Ground-state phase diagram of the Ising model on the chain

The infinite chain has a site at every integer x, and R is the distance between two sites. Each site has a spin σ = ±1, and H = Σ J σᵢσⱼ, counting each pair once, with couplings labelled by symmetry class.

class | R² | example | pairs per site
1 | 1 | 0 to 1 | 1
2 | 4 | 0 to 2 | 1
3 | 9 | 0 to 3 | 1
6 | 36 | −4 to 2 | 1

Bound the ground-state energy per site, E₀, for all real J₁, J₂, J₃ and J₆.

With spatial averages C = ⟨σᵢσⱼ⟩, the energy per site is E = J₁C₁ + J₂C₂ + J₃C₃ + J₆C₆. An inequality that holds in every state of a small cluster can be averaged over all the cluster's symmetry images. That makes it a linear constraint on these moments in any configuration, periodic or not. Below, a, b, c, … are the values on a cluster's sites, in order, and brackets give the classes of their pairs.

On the straight row a at 0, b at 1, c at 2 [ab, bc in class 1; ac in 2], ⟨(a−b+c)²⟩ = 3 − 4C₁ + 2C₂ ≥ 1, as the sum is odd, so L₁ = 1 − 2C₁ + C₂ ≥ 0.
On the straight row a at 0, b at 1, c at 3 [ab in 1; bc in 2; ac in 3], (a−b+c)² ≥ 1 gives L₂ = 1 − C₁ − C₂ + C₃ ≥ 0.
On the straight row −3, 0, 3 [ab, bc in 3; ac in 6], (a−b+c)² ≥ 1 gives L₃ = 1 − 2C₃ + C₆ ≥ 0.
On the sites of L₃, (a+b+c)² ≥ 1 gives L₄ = 1 + 2C₃ + C₆ ≥ 0.
On the sites of L₂, (a+b−c)² ≥ 1 gives L₅ = 1 + C₁ − C₂ − C₃ ≥ 0.
On the sites of L₁, (a+b+c)² ≥ 1 gives L₆ = 1 + 2C₁ + C₂ ≥ 0.
On the straight row a at 4, b at 2, c at 0, d at −2 [ab, bc, cd in 2; da in 6], one of a = b, b = c, c = d, d ≠ a must fail. Their failure rates obey 3(1 − C₂)/2 + (1 + C₆)/2 ≥ 1, or L₇ = 2 − 3C₂ + C₆ ≥ 0.
On the straight row a at 4, b at −2, c at 0, d at 2 [bc, cd, da in 2; ab in 6], one of a = b, b ≠ c, c ≠ d, d ≠ a must fail. Their failure rates obey (1 − C₆)/2 + 3(1 + C₂)/2 ≥ 1, or L₈ = 2 + 3C₂ − C₆ ≥ 0.
On the straight row −4, 0, 2 [bc in 2; ab in a further class 4, with R² = 16; ac in 6], (b+c−a)² ≥ 1 gives 1 + C₂ − C₆ − C₄ ≥ 0. On the straight row a at −1, b at 0, c at 1, d at 2, e at 3 [ab, bc, cd, de in 1; ac, bd, ce in 2; ad, be in 3; ae in 4], ⟨(a−b+c−d+e)²⟩ = 5 − 8C₁ + 6C₂ − 4C₃ + 2C₄ ≥ 1, so 2 − 4C₁ + 3C₂ − 2C₃ + C₄ ≥ 0. Adding these two cancels C₄ and leaves L₉ = 3 − 4C₁ + 4C₂ − 2C₃ − C₆ ≥ 0.
On the straight row −4, 0, 2 [bc in 2; ab in 4; ac in 6], (b+c−a)² ≥ 1 gives 1 + C₂ − C₆ − C₄ ≥ 0. On the straight row a at −1, b at 0, c at 1, d at 2, e at 3 [ab, bc, cd, de in 1; ac, bd, ce in 2; ad, be in 3; ae in 4], ⟨(a+b+c+d+e)²⟩ = 5 + 8C₁ + 6C₂ + 4C₃ + 2C₄ ≥ 1, so 2 + 4C₁ + 3C₂ + 2C₃ + C₄ ≥ 0. Adding these two cancels C₄ and leaves L₁₀ = 3 + 4C₁ + 4C₂ + 2C₃ − C₆ ≥ 0.

These, with the obvious 1 − C₆ ≥ 0, enclose a polytope with 9 vertices. As E is linear, its least value at a vertex bounds E₀ from below.

vertex | k with Lₖ = 0 | C₁ | C₂ | C₃ | C₆ | E
I | 1, 2, 3, 5, 7, 9 | 1 | 1 | 1 | 1 | J₁ + J₂ + J₃ + J₆
II | 2, 4, 5, 6, 7, 10 | −1 | 1 | −1 | 1 | J₂ + J₆ − J₁ − J₃
III | 3, 5, 6, 8, 9 | −1/3 | −1/3 | 1 | 1 | (3J₃ + 3J₆ − J₁ − J₂)/3
IV | 1, 3, 4, 6, 8, 9, 10 | 0 | −1 | 0 | −1 | −J₂ − J₆
V | 1, 8, 9 | 1/3 | −1/3 | −1/3 | 1 | (J₁ − J₂ − J₃ + 3J₆)/3
VI | 1, 2, 4, 8, 10 | 1/3 | −1/3 | −1 | 1 | (J₁ − J₂ − 3J₃ + 3J₆)/3
VII | 6, 8, 10 | −1/3 | −1/3 | 1/3 | 1 | (J₃ + 3J₆ − J₁ − J₂)/3
VIII | 1, 2, 3, 4, 7 | 2/3 | 1/3 | 0 | −1 | (2J₁ + J₂ − 3J₆)/3
IX | 3, 4, 5, 6, 7 | −2/3 | 1/3 | 0 | −1 | (J₂ − 2J₁ − 3J₆)/3

Periodic structures realize these:
I: σ = +1 everywhere.
II: σ = −1 only where x ≡ 0 mod 2 (2-site cell).
III: σ = −1 only where x ≡ 0 mod 3 (3-site cell).
IV: σ = −1 only where x ≡ 0, 1 mod 4 (4-site cell).
V: σ = −1 only where x ≡ 0, 1 mod 6 (6-site cell).
VI: σ = −1 only where x ≡ 0, 1, 2 mod 6 (6-site cell).
VII: σ = −1 only where x ≡ 0, 1, 3 mod 6 (6-site cell).
VIII: σ = −1 only where x ≡ 0, 1, 2, 3, 4, 5 mod 12 (12-site cell).
IX: σ = −1 only where x ≡ 0, 1, 3, 5, 8, 10 mod 12 (12-site cell).

As all 9 are realized, the bound is always exact. A realized vertex is a ground state wherever no adjacent vertex (in brackets) is lower, for example:
VII: 2J₂ ≥ J₁ + 2J₃ (II), J₃ ≥ 0 (III), J₁ ≥ 2J₂ + J₃ + 6J₆ (IV), J₁ ≥ 2J₃ (VI).
VIII: J₁ + 2J₂ + 3J₃ + 6J₆ ≥ 0 (I), 2J₂ + 6J₆ ≥ 5J₁ + 3J₃ (II), J₁ + 2J₂ ≤ 0 (IV), 6J₆ ≥ J₁ + 2J₂ + 3J₃ (VI), J₁ ≤ 0 (IX).
IX: 5J₁ + 2J₂ + 3J₃ + 6J₆ ≥ 0 (I), 2J₂ + 6J₆ ≥ J₁ + 3J₃ (II), J₁ + 3J₃ + 6J₆ ≥ 2J₂ (III), J₁ ≥ 2J₂ (IV), J₁ ≥ 0 (VIII).

The last table starts from the box in which each moment has its own range, and admits the Lₖ by cluster size. It counts the region's vertices and those that a structure realizes. The searches whose results were kept took 0.03 s, with candidate clusters and inequalities already listed.

inequalities | vertices | realized | relative volume
none | 16 | 2 | 8.53
up to 3 sites | 10 | 7 | 1.30
up to 4 sites | 9 | 7 | 1.11
up to 5 sites | 9 | 9 | 1.00